Weighted cluster bounds for the Hubbard model on the honeycomb lattice at n = 3/8

Spin-½ electrons move on an infinite two-dimensional lattice with sites A and B in each cell. Each cell's bonds, with the far end's cell offset in brackets, are A–B, B–A(1,0), B–A(0,1). Each site has three bonds.

  H = −Σ_bonds t T_ij + Σ_sites U d_i,

with T_ij = Σ_σ (c†_iσ c_jσ + h.c.), n_i = n_i↑ + n_i↓ and d_i = n_i↑ n_i↓. Here t = 1 and U = 4. There are n = 3/8 electrons per site, or 3/4 per cell, and e is the ground-state energy per site. How well do clusters of 2 to 8 sites, and stars, bound e from below?

Bounds are rounded outwards (lower ones down, upper ones up), and levels are rounded down unless marked “about”. Unless stated otherwise, gaps and percentages come from the printed numbers.

Single bonds. Sharing each site's terms equally among its bonds writes H as a sum of two-site operators h.
  3 per cell: h = −T_12 + (4/3)(d_1 + d_2). Its covalent and even ionic singlets form [[0, −2], [−2, 4/3]]. With N = 0 to 4 electrons the lowest levels are 0, −1, 2/3 − (2/3)√10 ≥ −1.4416, 1/3 and 8/3.
A bond holds N = 3/4 on average, and the cheapest mixture has N = 0 and 1, with weights 1/4 and 3/4, so e ≥ 3/2 × [1/4 × (0) + 3/4 × (−1)] = −1.1250.

Stars. Give each site its own terms, with μ = −1, and half of each of its bonds. Its neighbours then enter through a single orbital 2, with hopping ½√(Σt²).
  Σt² = 3 × 1², so h = −√0.75 T_12 + 4 d_1 + n_1, with lowest levels 0, −0.5, −0.8945, 3.5 − √7 ≥ 0.8542 and 6 for N = 0 to 4.
So e ≥ [2 × (−0.8945) − 1 × 0.75]/2 = −1.2695.

Upper bounds come from trial states. Uncorrelated sites, filled at random so as to minimize just the on-site terms, have energy 0. A Hartree–Fock state with no appreciable local spins and about equal densities on all sites gives e ≤ −0.7487. Separate strips holding 11/12 of the bonds, in matrix-product states of bond dimension 120, give e ≤ −0.7493. A gap is the distance from a lower bound to −0.7493, relative to the energy 0.7493 gained over the uncorrelated sites.

Anderson's clusters. Averaging a ground state over the lattice's symmetries keeps its energy and gives equivalent terms equal means. All sites are equivalent. So if a cluster operator h has the same total coefficient, for each type of term, as one cell of H − μ Σ n_i, then 2e − 0.75μ = ⟨h⟩, which is at least the lowest level λ of h over all sectors of particle number and Sᶻ. Each bound has its own best μ, and a cluster's means refer to a mixture of the lowest states of h with the right density. The table gives the lower bound on e when each total is shared equally, and when the shares are optimized. Sites are named by position, so B10 is site B of cell (1,0).
row | sites | shape | bonds | largest sector | equal weights | optimized | gap | seconds
(a) | A00 B00 A01 | path | 2 | 9 | −1.1460 | −1.0858 | 45% | <0.1
(b) | A00 B00 A01 A10 | star | 3 | 36 | −1.1737 | −1.0398 | 39% | <0.1
(c) | A01 B01 A10 B10 A11 | path | 4 | 100 | −1.1058 | −1.0390 | 39% | 0.1
(d) | A00 B00 A01 B01 A10 | tree | 4 | 100 | −1.1612 | −1.0339 | 38% | 0.1
(e) | B00 A01 B01 A10 B10 A11 | 6-ring | 6 | 400 | −0.9778 | −0.9778 | 30% | 0.1
(f) | A01 B01 A02 B10 A11 B11 | tree | 5 | 400 | −1.1365 | −0.9924 | 32% | 0.3
(g) | A00 B00 A01 B01 A10 B10 A11 | 6-ring, one dangling site | 7 | 1225 | −0.9761 | −0.9436 | 26% | 0.9
(h) | A01 B01 A02 B02 B10 A11 B11 | tree | 6 | 1225 | −1.0909 | −0.9664 | 29% | 1
(i) | A01 B01 A02 B02 B10 A11 B11 A12 | 6-ring, two dangling sites | 8 | 4900 | −0.9733 | −0.9144 | 22% | 10
(j) | A01 B01 A02 A10 B10 A11 B11 A20 | tree | 7 | 4900 | −1.0985 | −0.9463 | 26% | 5
With equal weights (b), (d), (f), (h) and (j) each lose to some smaller cluster. Optimized, (g) with 7 sites beats every equal-weight row.

Number the sites as listed, from 1. Row (a) has bonds 12 23. Its optimized weights, at μ = −2.05, round to
  h = −3(T_12 + T_23)/2 + 4.16(d_1 + d_3)/2 + 3.84 d_2 + 1.81(n_1 + n_3)/2 + 2.29 n_2.
With 0, 1, 2, … electrons the lowest levels are about 0.00, −0.634, −0.634, 1.00, 3.68, 9.00, 16.20. The proved minimum gives e ≥ [−0.6345 − 2.05 × 0.75]/2 = −1.0860. A separate certificate, not shown, has less rounded coefficients, and its own minimum over all particle numbers gives −1.0858.

Row (d) has bonds 12 23 25 34. Its optimized weights, at μ = −2.42, round to
  h = −1.44(T_12 + T_25)/2 − 1.13 T_23 − 0.43 T_34 + 1.76(d_1 + d_5)/2 + 3.79 d_2 + 2.12 d_3 + 0.33 d_4 + 1.16(n_1 + n_5)/2 + 2.05 n_2 + 1.25 n_3 + 0.38 n_4.
The levels are about 0.00, −0.252, −0.253, 0.12, 0.65, 1.54, 2.86, 4.46, 6.69, 11.22, 17.68. The proved minimum gives e ≥ [−0.2528 − 2.42 × 0.75]/2 = −1.0339.

Row (f) has bonds 12 23 25 45 56. Its optimized weights, at μ = −1.45, round to
  h = −1.92(T_12 + T_23 + T_45 + T_56)/4 − 1.08 T_25 + 2.24(d_1 + d_3 + d_4 + d_6)/4 + 5.76(d_2 + d_5)/2 + 0.41(n_1 + n_3 + n_4 + n_6)/4 + 2.49(n_2 + n_5)/2.
The levels are about 0.00, −0.55, −0.897, −0.898, −0.850, −0.51, −0.13, 0.48, 1.09, 2.43, 4.15, 8.50, 13.80. The proved minimum gives e ≥ [−0.8984 − 1.45 × 0.75]/2 ≥ −0.9930. A separate certificate with less rounded coefficients gives −0.9924.

Row (g) has bonds 12 23 25 34 47 56 67. In its certificate, at μ = −1.33, h is the sum over rows of the coefficient times the average of the operators.
operators | equal share | mean at equal shares (uncertified) | optimized coefficient, rounded
T_ij, total −3:
  T_12 | 1/7 | 0.69 | −0.42
  T_23, T_25 | 2/7 | 0.78 | −1.05
  T_34, T_56 | 2/7 | 0.56 | −0.97
  T_47, T_67 | 2/7 | 0.73 | −0.56
d_i, total 8:
  d_1 | 1/7 | 0.003 | 0.31
  d_2 | 1/7 | 0.04 | 2.49
  d_3, d_5 | 2/7 | 0.01 | 2.71
  d_4, d_6 | 2/7 | 0.01 | 1.65
  d_7 | 1/7 | 0.02 | 0.84
n_i, total 2.66:
  n_1 | 1/7 | 0.24 | 0.22
  n_2 | 1/7 | 0.56 | 0.78
  n_3, n_5 | 2/7 | 0.34 | 0.84
  n_4, n_6 | 2/7 | 0.36 | 0.6
  n_7 | 1/7 | 0.43 | 0.22
The levels are about 0.00, −0.51, −0.891, −0.892, −0.865, −0.70, −0.44, 0.10, 0.88, 2.15, 3.63, 5.19, 7.10, 9.68, 13.32. The proved minimum gives e ≥ [−0.8917 − 1.33 × 0.75]/2 = −0.9446. A separate certificate with less rounded coefficients gives −0.9436. Equal weights let ⟨n_2⟩ exceed ⟨n_1⟩ by 0.32, and the optimum brings both to about 0.38.

Reweighting (g) gains 0.0325, or 14% of its gap at equal weights. By the unrounded bounds of separate runs, reweighting only n_i gives 72% of that gain, only d_i gives 39% and only T_ij gives 35%. Reweighting all but n_i gives 59%, all but d_i gives 86% and all but T_ij gives 83%.

The gap 0.1943 of (g) splits among the terms of H by the difference of their uncertified means:
term | coefficient per site | mean in the bound | in the best trial state | part of the gap
T_ij | −1.5 | 0.659 | 0.529 | 0.195
d_i | 4 | 0.0113 | 0.0110 | −0.001

Result: −0.9144 ≤ e ≤ −0.7493, a gap of 22%. The lower bound comes from row (i), by a separate certificate that is not shown.